Frustrating spins 2 on a 6-site fragment of the face-centred cubic lattice

All 6 sites have spin s = 2. H = Σ J Sᵢ·Sⱼ over 8 bonds:
J = 2 on 1–2, 2–5
J = 1 on 2–3, 2–4, 2–6
J = x on 1–3, 3–6, 5–6
As x rises from 0, bound the first point x* at which the ground state's total spin changes.

Bounds are rounded outwards (lower ones down, upper ones up), and the intercepts and slopes of the states' lines are rounded up. Percentages come from the printed bounds.

Write H = A + xB. For x ≤ 0, Lieb–Mattis applies to the sublattices {1,3,4,5,6} and {2}, of spins 5×2 = 10 and 2, so S = 8. Let E be the lowest energy with S = 8, and F that of the other 12 sectors. Certified diagonalization (0.1 s) gives, at x = 0:
S | multiplets | energy ≥ | slope ⟨B⟩ ≤
4 | 285 | −23.559 | −6.000
5 | 240 | −25.410 | −3.029
6 | 180 | −27.289 | 0.951
7 | 120 | −29.188 | 5.937
8 | 70 | −31.102 | 11.928
9 | 35 | −18.706 | 11.880
10 | 15 | −4.761 | 11.868
11 | 5 | 10.788 | 11.905
The 5 sectors left out have energy ≥ −21.749.

Split B into solvable pieces, with S(…) summing spins:
  0.5 S₃·S(1,6) ≥ −0.5×2×(4 + 1) = −5; likewise S₆·S(3,5)
  0.5 S₁·S₃ ≥ −0.5×2×(2 + 1) = −3; likewise S₅·S₆
Pairs in several pieces get their full J: 2×0.5 = 1 on 1–3, 3–6 (and pairs equivalent by symmetry). So B ≥ −2×5 − 2×3 = −16. By Weyl, F ≥ −29.188 − 16x while E's state at x = 0 gives E ≤ −31.101 + 11.928x, so x* ≥ 1.913/27.928 ≥ 0.0684.

E and F are concave, so they lie above their chords and below their states' lines ⟨A⟩ + x⟨B⟩. The spin holds while one of E's lines is under F's chords, and has changed once one of F's lines is under E's chords. A coarse scan first finds the spin changed at x = 0.5, so start there.
x = 0.5: E ≥ −25.145 with line −31.094 + 11.901x, and F ≥ −27.468 (S = 5) with line −25.096 − 4.742x.
  −31.101 + 11.928x minus F's chord is −1.913 at 0 and 2.331 at 0.5, so x* ≥ 0.5×1.913/4.244 ≥ 0.225.
  S = 7's line from x = 0, −29.187 + 5.937x, minus E's chord is 1.915 at 0 and −1.0735 at 0.5, so x* ≤ 0.5×1.915/2.9885 ≤ 0.321.
x = 0.3: E ≥ −27.526 with line −31.099 + 11.913x, and F ≥ −27.509 (S = 7) with line −29.123 + 5.384x.
  [0, 0.3] is safe: at worst, at 0.3, −27.525 < −27.509.
  −31.099 + 11.913x minus F's chord is −0.0161 at 0.3 and 2.3255 at 0.5, so x* ≥ 0.3 + 0.2×0.0161/2.3416 ≥ 0.3013.
  −29.123 + 5.384x minus E's chord is 0.0182 at 0.3 and −1.286 at 0.5, so x* ≤ 0.3 + 0.2×0.0182/1.3042 ≤ 0.3028.
x = 0.3035: E ≥ −27.4839 with line −31.0993 + 11.9126x, and F ≥ −27.4898 (S = 7) with line −29.1226 + 5.3801x.
  −31.0993 + 11.9126x minus F's chord is −0.01652 at 0.3 and 0.0059741 at 0.3035, so x* ≥ 0.3 + 0.0035×0.01652/0.0224941 ≥ 0.3025.
  −29.1226 + 5.3801x minus E's chord is 0.01743 at 0.3 and −0.00583965 at 0.3035, so x* ≤ 0.3 + 0.0035×0.01743/0.02326965 ≤ 0.3027.

So 0.3025 ≤ x* ≤ 0.3027. The width is 0.066% of the lower end, and Weyl's bound reached 23% of that end. To first order in x, S = 7 would cross at (−29.188 + 31.102)/(11.928 − 5.937) ≈ 0.319. Classical spins start to cant near 0.314. Further diagonalization finds a ground state with S = 7 at x = 0.304; S = 5 at x = 0.5; S = 3 at x = 1 and 1.5; S = 2 at x = 2 and 3; S = 1 at x = 5 and 10.